Two-electron density-matrix bounds for glyoxylic acid (C₂H₂O₃), (8e, 8o)

The model geometry is planar Cs, with these bond lengths in Å: C1–O1 1.32; C1–O2 1.20; C1–C2 1.53; C2–O3 1.19; O1–H1 0.97; C2–H2 1.10. Angles: O1–C1–C2 113°, O2–C1–C2 123°, O3–C2–C1 125°, H2–C2–C1 112°, H1–O1–C1 112°. Dihedrals: O1–C1–C2–O3 0°, H1–O1–C1–C2 180°. H is the Coulomb Hamiltonian of 8 electrons in the 8 natural orbitals of a ¹A′ CASSCF/cc-pVDZ solution, with 15 inner orbitals (14 a′, 1 a″) kept full. This finite model is defined by its integrals in double precision, and its lower bounds say nothing about the continuum.

Orbitals (Cs labels; main atomic weights):
1 (a′): σ(C1–O2, O1–H1); O1 2p 35%, O2 2p 26%, H1 1s 16%
2 (a′): σ(C1–O2, O1–H1); O2 2p 37%, O1 2p 28%, H1 1s 13%
3 (a″): π(C1–O2); O2 2p 64%, C1 2p 28%
4 (a″): π(C2–O3); O3 2p 60%, C2 2p 35%
5 (a″): π*(C2–O3); C2 2p 47%, O3 2p 35%
6 (a″): π*(C–O, C–C); C1 2p 50%, O2 2p 22%
7 (a′): σ*(C1–O2); C1 2s 24%, C1 2p 23%, O2 2p 21%, non-valence 11%
8 (a′): σ*(O1–H1); H1 1s 56%, O1 2p 21%

The determinant Φ with occupations |22220000⟩ lies at −301.5047 hartree. E is H's lowest singlet eigenvalue, in millihartree (mEh) from there, and −E will be called the correlation energy. How closely does each positivity condition bound E, and what does it forbid?

Energy bounds are rounded outwards (lower ones down, upper ones up). The gaps and percentages that follow come from the printed numbers, and are rounded down where marked ≥.

⟨H⟩ is linear in the one- and two-electron density matrices (the moments), so its minimum under conditions that every state obeys is a lower bound, here certified in interval arithmetic. The minimizing moments are called the optimum. With annihilators a, occupations n = a†a and their total N, ⟨B†B⟩ ≥ 0 for any linear combination B of monomials aa (D), a†a† (Q) or a†a (G). For aaa (T1) or a†aa (T2), the three-electron terms cancel in ⟨B†B + BB†⟩ ≥ 0. The moments are spin-invariant, and obey the sum rules ⟨X(N − 8)⟩ = ⟨XS_z⟩ = 0 for X = 1 or a†a. So the 8 electrons form 10 singlet and 18 triplet pairs, as do the 8 holes. The 580 distinct moments fill blocks of these sizes.
operators | A′ | A″
D, Q, spin 0 | 20 | 16
D, Q, spin 1 | 12 | 16
G, spin 0 | 32 | 32
G, spin 1 | 32 | 32
T1, spin 1/2 | 84 | 84
T1, spin 3/2 | 28 | 28
T2, spin 1/2 | 256 | 256
T2, spin 3/2 | 112 | 112

H couples Φ by V = 155 mEh to a function with occupations |22202000⟩ that lies Δ = 813 above it, so those two alone reach about Δ/2 − √(V² + Δ²/4) = −29. Full CI (900 ¹A′ functions) gives a state Ψ with the leading weights |22220000⟩ 0.916, |22202000⟩ 0.033, |22020200⟩ 0.0096, |22021100⟩ 0.0061, |22201100⟩ 0.0047, |21120110⟩ 0.0040 and occupations 1.982, 1.980, 1.949, 1.916, 0.089, 0.046, 0.020, 0.019. Ψ proves E ≤ −126.7016 and is numerically exact, so a lower bound's gap to that is its own slack. Among cheaper upper bounds, CISD (81 functions) gives −119.4, CISDT (289 functions) gives −119.7 and CISDTQ (611 functions) gives −126.548.

In the ladder, Pauli caps each spin orbital at one electron. An eigenvalue is the least value of a condition's mean square over B with coefficients of norm 1, and the last column has those below −10⁻⁵ of the next two conditions, at each optimum.
conditions | E ≥ | gap | gap over −E | seconds | eigenvalues
D | −5245 | 5118.2984 | 4040% | 0.1 | Q −3.0, G −12
D+Pauli | −3990 | 3863.2984 | 3049% | 0.1 | Q −1.0, G −6.0
DQ | −339 | 212.2984 | 168% | 0.2 | G −1.0, T1 −0.18
DG | −130.72 | 4.0184 | 3.2% | 0.2 | Q −0.016, T1 −0.020
DQG | −129.29 | 2.5884 | 2.0% | 0.3 | T1 −0.0077, T2 −0.016
DQG+T1 | −127.681 | 0.9794 | 0.77% | 0.5 | T2 −0.0041
DQG+T2 | −126.8031 | 0.1015 | 0.080% | 4.8 | –
DQG+T1+T2 | −126.8013 | 0.0997 | 0.079% | 5.3 | –

D alone lets orbital 1 [σ(C1–O2, O1–H1)] hold 3.84 electrons, and Pauli closes 25% of the D gap.

The D+Pauli optimum violates Q, for example on orbital 1 [σ(C1–O2, O1–H1)]. For B = a†₁↑a†₁↓, B†B = (1−n₁↑)(1−n₁↓) = 1 − n₁↑ − n₁↓ + n₁↑n₁↓ has the mean 0.004 in Ψ, but −0.932 in that optimum. In all, Q closes 95% of the D+Pauli gap. Imposing this inequality alone gives E ≥ −3961, or 0.8% of the gain from Q.

The DQ optimum violates G, for example on orbitals 5 [π*(C2–O3)] and 7 [σ*(C1–O2)]. For B = a†₅↑a₇↓, B†B = (1−n₅↑)n₇↓ = n₇↓ − n₅↑n₇↓ has the mean 0.009 in Ψ, but −0.041 in that optimum. In all, G closes 99% of the DQ gap. Imposing this inequality alone gains next to nothing. All of G on these 2 orbitals gains next to nothing.

The DG optimum violates Q, for example on orbitals 3 [π(C1–O2)], 4 [π(C2–O3)], 5 [π*(C2–O3)] and 6 [π*(C–O, C–C)]. Take B₁ = a†₆↑a†₆↓, B₂ = a†₅↑a†₅↓, B₃ = a†₄↑a†₄↓ and B₄ = a†₃↑a†₃↓.
rounded mean of | Ψ | DG
B₁†B₁ = (1−n₆↑)(1−n₆↓) = 1 − n₆↑ − n₆↓ + n₆↑n₆↓ | 0.966 | 0.967
B₂†B₂ = (1−n₅↑)(1−n₅↓) = 1 − n₅↑ − n₅↓ + n₅↑n₅↓ | 0.948 | 0.946
B₃†B₃ = (1−n₄↑)(1−n₄↓) = 1 − n₄↑ − n₄↓ + n₄↑n₄↓ | 0.040 | 0.040
B₄†B₄ = (1−n₃↑)(1−n₃↓) = 1 − n₃↑ − n₃↓ + n₃↑n₃↓ | 0.019 | 0.019
B₁†B₂ = a₆↓a₆↑a†₅↑a†₅↓ = a†₅↑a†₅↓a₆↓a₆↑ | 0.007 | 0.012
B₁†B₃ = a₆↓a₆↑a†₄↑a†₄↓ = a†₄↑a†₄↓a₆↓a₆↑ | −0.022 | −0.029
B₁†B₄ = a₆↓a₆↑a†₃↑a†₃↓ = a†₃↑a†₃↓a₆↓a₆↑ | −0.100 | −0.108
B₂†B₃ = a₅↓a₅↑a†₄↑a†₄↓ = a†₄↑a†₄↓a₅↓a₅↑ | −0.180 | −0.185
B₂†B₄ = a₅↓a₅↑a†₃↑a†₃↓ = a†₃↑a†₃↓a₅↓a₅↑ | −0.038 | −0.059
B₃†B₄ = a₄↓a₄↑a†₃↑a†₃↓ = a†₃↑a†₃↓a₄↓a₄↑ | 0.004 | 0.003
For B = B₁ + 2B₂ + 7B₃ + 7B₄, the last column gives ⟨B†B⟩ = 0.967 + 4×0.946 + 49×0.040 + 49×0.019 + 4×0.012 − 14×0.029 − 14×0.108 − 28×0.185 − 28×0.059 + 98×0.003 = −0.766, against 0.257 in Ψ. In all, Q closes 36% of the DG gap. Imposing this 4×4 block alone gains next to nothing. All of Q on these 4 orbitals gives E ≥ −130.55, or 12% of the gain from Q.

The DQG optimum violates T1, for example on orbitals 1, 2 [σ(C1–O2, O1–H1)], 5 [π*(C2–O3)] and 6 [π*(C–O, C–C)]. Take B₁ = a₆↑a₅↑a₁↓ and B₂ = a₆↑a₅↑a₂↓ (braces are anticommutators).
rounded mean of | Ψ | DQG
{B₁†, B₁} = n₁↓n₅↑n₆↑ + (1−n₁↓)(1−n₅↑)(1−n₆↑) = 1 − n₁↓ − n₅↑ − n₆↑ + n₁↓n₅↑ + n₁↓n₆↑ + n₅↑n₆↑ | 0.0081 | 0.0009
{B₂†, B₂} = n₂↓n₅↑n₆↑ + (1−n₂↓)(1−n₅↑)(1−n₆↑) | 0.0083 | 0.0008
{B₁†, B₂} = [n₅↑n₆↑ − (1−n₅↑)(1−n₆↑)]a†₁↓a₂↓ = −(1 − n₅↑ − n₆↑)a†₁↓a₂↓ | 0.0018 | −0.0027
In the last column the cross term's size exceeds the Cauchy–Schwarz limit √(0.0009×0.0008) = 0.0008. For B = B₁ + B₂, ⟨B†B + BB†⟩ = 0.0009 + 0.0008 − 2×0.0027 = −0.0037, against 0.0200 in Ψ. In all, T1 closes 62% of the DQG gap. Imposing this 2×2 block alone gains next to nothing. All of T1 on these 4 orbitals gains next to nothing.

The DQG optimum violates T2, for example on orbitals 3 [π(C1–O2)], 6 [π*(C–O, C–C)] and 8 [σ*(O1–H1)]. Take B₁ = a†₈↓a₃↓a₃↑ and B₂ = a†₈↓a₆↓a₆↑.
rounded mean of | Ψ | DQG
{B₁†, B₁} = n₃↑n₃↓(1−n₈↓) + (1−n₃↑)(1−n₃↓)n₈↓ = n₈↓ + n₃↑n₃↓ − n₃↑n₈↓ − n₃↓n₈↓ | 0.9588 | 0.9712
{B₂†, B₂} = n₆↑n₆↓(1−n₈↓) + (1−n₆↑)(1−n₆↓)n₈↓ | 0.0207 | 0.0067
{B₁†, B₂} = [(1−n₈↓) + n₈↓]a†₃↑a†₃↓a₆↓a₆↑ = a†₃↑a†₃↓a₆↓a₆↑ | −0.1001 | −0.1019
In the last column the cross term's size exceeds the Cauchy–Schwarz limit √(0.9712×0.0067) = 0.0807. For B = B₁ + 7B₂, ⟨B†B + BB†⟩ = 0.9712 + 49×0.0067 − 14×0.1019 = −0.1271, against 0.5717 in Ψ. In all, T2 closes 96% of the DQG gap. Imposing this 2×2 block alone gains next to nothing. All of T2 on these 3 orbitals gains next to nothing.

T2 closes 90% of the DQG+T1 gap. Its eigenvalue −0.0041 at that optimum belongs to B = 0.47 n₄↓a₄↑ − 0.45 n₅↓a₄↑ − 0.44 n₅↑a₄↑ + 0.25 a†₄↓a₅↓a₅↑ − 0.18 a†₅↑a₆↑a₄↑ + …

The optima's moments, here and above, are uncertified. In this selection, n with no arrow counts both spins, and S is an orbital's spin.
rounded mean of | Ψ | DQG+T1+T2 | DQG+T1 | DQG | DQ
n₁ | 1.982 | 1.982 | 1.982 | 1.981 | 1.897
n₂ | 1.980 | 1.980 | 1.979 | 1.979 | 1.878
n₃ | 1.949 | 1.949 | 1.948 | 1.945 | 1.834
n₄ | 1.916 | 1.916 | 1.916 | 1.914 | 1.781
n₅ | 0.089 | 0.089 | 0.090 | 0.093 | 0.217
n₆ | 0.046 | 0.046 | 0.046 | 0.048 | 0.167
n₇ | 0.020 | 0.020 | 0.020 | 0.021 | 0.157
n₈ | 0.019 | 0.019 | 0.019 | 0.020 | 0.068
a†₅↑a†₅↓a₄↓a₄↑ | −0.180 | −0.181 | −0.181 | −0.184 | −0.138
a†₆↑a†₆↓a₃↓a₃↑ | −0.100 | −0.100 | −0.100 | −0.102 | −0.194
a†₈↑a†₈↓a₁↓a₁↑ | −0.050 | −0.050 | −0.050 | −0.052 | −0.057
S₅·S₆ | −0.010 | −0.010 | −0.010 | −0.010 | 0.023
S₁·S₂ | −0.005 | −0.005 | −0.004 | −0.001 | 0.006

So −126.8013 ≤ E ≤ −126.7016. CISD provably holds at least 119.4/129.29 ≥ 92.3% of the correlation energy by DQG, and 119.4/126.8013 ≥ 94.1% by DQG+T1+T2.